A sum of squares for the transverse-field Ising model on an infinite stub chain

Each site has a spin ½ with Pauli matrices X, Y, Z, and a string is a product of these. H is the sum of h over all shifts of the site numbers by multiples of 3. Enclose the ground-state energy per cell, e₀, for
  (a) h = −Z₁Z₂ − 3Z₁Z₃ − 3Z₃Z₄ − 4X₁ − 5X₂ − 5X₃
  (b) h = Z₁Z₂ + 2Z₁Z₃ + 2Z₃Z₄ − 5X₁ − 4X₂ − 5X₃

Bounds are rounded outwards (lower ones down, upper ones up). Unless stated otherwise, percentages come from the rounded numbers as printed.

(a) Giving each term its own lowest eigenvalue, e₀ ≥ −21. The aim is to write the energy as a constant plus squares A†A, whose means cannot be negative. H is unchanged by shifts. Average the ground state over them, and write ≃ between operators that then have equal means. In A†A, two strings with real coefficients leave a cross term only if they commute, and a relative factor i reverses that. Take
  A₁ = 3 − 6Z₃Z₄ + iZ₁Y₃ + 5iZ₃Y₄
    A₁†A₁ = 71 − 36Z₃Z₄ − 12Z₁X₃Z₄ − 60X₄ ≃ 71 − 36Z₃Z₄ − 12Z₁X₃Z₄ − 60X₁
  A₂ = 6 − 2Z₁Z₃ − 5X₁ − Z₁Z₄
    A₂² = 66 − 24Z₁Z₃ − 60X₁ − 12Z₁Z₄ + 4Z₃Z₄
  A₃ = Z₁Z₃ + 10Z₃Z₄ − 4X₃ − 10iY₃Z₄ − 4Z₁Z₄
    A₃†A₃ = 233 + 20Z₁Z₄ + 12Z₁X₃Z₄ − 88Z₃Z₄ − 200X₃ − 80Z₁Z₃
  A₄ = 5 − 5X₂ − iZ₁Y₂
    A₄†A₄ = 51 − 50X₂ − 10Z₁Z₂
Let W = 3A₁†A₁ + 5A₂² + 3A₃†A₃ + 12A₄†A₄, and compare it with the energy term by term:
operator | coefficient in W | in 120h
Z₁Z₂ | 12·(−10) = −120 | −120
Z₁Z₃ | 5·(−24) + 3·(−80) = −360 | −360
Z₃Z₄ | 3·(−36) + 5·4 + 3·(−88) = −352 | −360
X₁ | 3·(−60) + 5·(−60) = −480 | −480
X₂ | 12·(−50) = −600 | −600
X₃ | 3·(−200) = −600 | −600
Z₁X₃Z₄ | 3·(−12) + 3·12 = 0 | 0
Z₁Z₄ | 5·(−12) + 3·20 = 0 | 0
1 | 3·71 + 5·66 + 3·233 + 12·51 = 1854 | 0
So 120h ≃ W − 1854 − 8Z₃Z₄. As ⟨W⟩ ≥ 0 and no string's mean exceeds 1 in size, e₀ ≥ (−1854 − 8)/120 = −931/60 ≥ −15.5167.

For an upper bound, start from the state with X₁ = X₂ = X₃ = 1, repeated every three sites. With c = cos θ and s = sin θ, U = exp(iθG/2) has U†PU = cP + i·sPG if P anticommutes with G. Apply U, with all its repeats, in turn for
  G = Z₃Y₄, c₁ = 24/25, s₁ = 7/25
  G = Z₁Y₃, c₂ = 24/25, s₂ = 7/25
Only products of the fixed strings have nonzero means in the starting state, so ⟨Z₁Z₂⟩ = 0, ⟨Z₁Z₃⟩ = c₁s₂ = 168/625, ⟨Z₃Z₄⟩ = s₁c₂ = 168/625, ⟨X₁⟩ = ⟨X₃⟩ = c₁c₂ = 576/625, ⟨X₂⟩ = 1. This gives ⟨h⟩ = −3·(168/625) − 3·(168/625) − 4·(576/625) − 5 − 5·(576/625) = −14.9072.

Hence −15.5167 ≤ e₀ ≤ −14.9072, a gap of 4.1% of the trial energy's depth below the spectrum's mean (at 0). A ring of 12 sites gives −15.102 (uncertified). Of the unrounded lower bound's slack in that ring, in shares rounded to add up, the squares in turn hold 30%, 44%, 12%, 4%, and the leftover terms 10%.

(b) Term by term, e₀ ≥ −19. Average as before. Take
  A₁ = 2 + 8Z₁Z₃ − 7iZ₁Y₃ + 2Z₁Z₄
    A₁†A₁ = 121 + 32Z₁Z₃ + 8Z₁Z₄ − 112X₃ + 32Z₃Z₄
  A₂ = 4 − 4X₂ + iZ₁Y₂
    A₂†A₂ = 33 − 32X₂ + 8Z₁Z₂
  A₃ = 3Z₁ + Z₃ − 3iY₁
    A₃†A₃ = 19 + 6Z₁Z₃ − 18X₁
  A₄ = Z₁ − 2Z₃ − 8Z₄ + 8iY₄
    A₄†A₄ = 133 − 4Z₁Z₃ − 16Z₁Z₄ + 32Z₃Z₄ − 128X₄ ≃ 133 − 4Z₁Z₃ − 16Z₁Z₄ + 32Z₃Z₄ − 128X₁
Let W = 2A₁†A₁ + 6A₂†A₂ + 6A₃†A₃ + A₄†A₄:
operator | in W | in 48h
Z₁Z₂ | 6·8 = 48 | 48
Z₁Z₃ | 2·32 + 6·6 − 4 = 96 | 96
Z₃Z₄ | 2·32 + 32 = 96 | 96
X₁ | 6·(−18) − 128 = −236 | −240
X₂ | 6·(−32) = −192 | −192
X₃ | 2·(−112) = −224 | −240
Z₁Z₄ | 2·8 − 16 = 0 | 0
1 | 2·121 + 6·33 + 6·19 + 133 = 687 | 0
So 48h ≃ W − 687 − 4X₁ − 16X₃. Thus e₀ ≥ (−687 − 4 − 16)/48 = −707/48 ≥ −14.7292.

For an upper bound, start from the state with X₁ = X₂ = X₃ = 1, repeated every three sites. Apply U, with all its repeats, in turn for
  G = Z₃Y₄, c₁ = 40/41, s₁ = −9/41
  G = Z₁Y₃, c₂ = 40/41, s₂ = −9/41
Then ⟨Z₁Z₂⟩ = 0, ⟨Z₁Z₃⟩ = c₁s₂ = −360/1681, ⟨Z₃Z₄⟩ = s₁c₂ = −360/1681, ⟨X₁⟩ = ⟨X₃⟩ = c₁c₂ = 1600/1681, ⟨X₂⟩ = 1. This gives ⟨h⟩ = 2·(−360/1681) + 2·(−360/1681) − 5·(1600/1681) − 4 − 5·(1600/1681) ≤ −14.3747.

Hence −14.7292 ≤ e₀ ≤ −14.3747, a gap of 2.5% of the trial energy's depth below the spectrum's mean (at 0). A ring of 12 sites gives −14.462. The squares hold 16%, 14%, 29%, 34%, and the leftover terms 7%.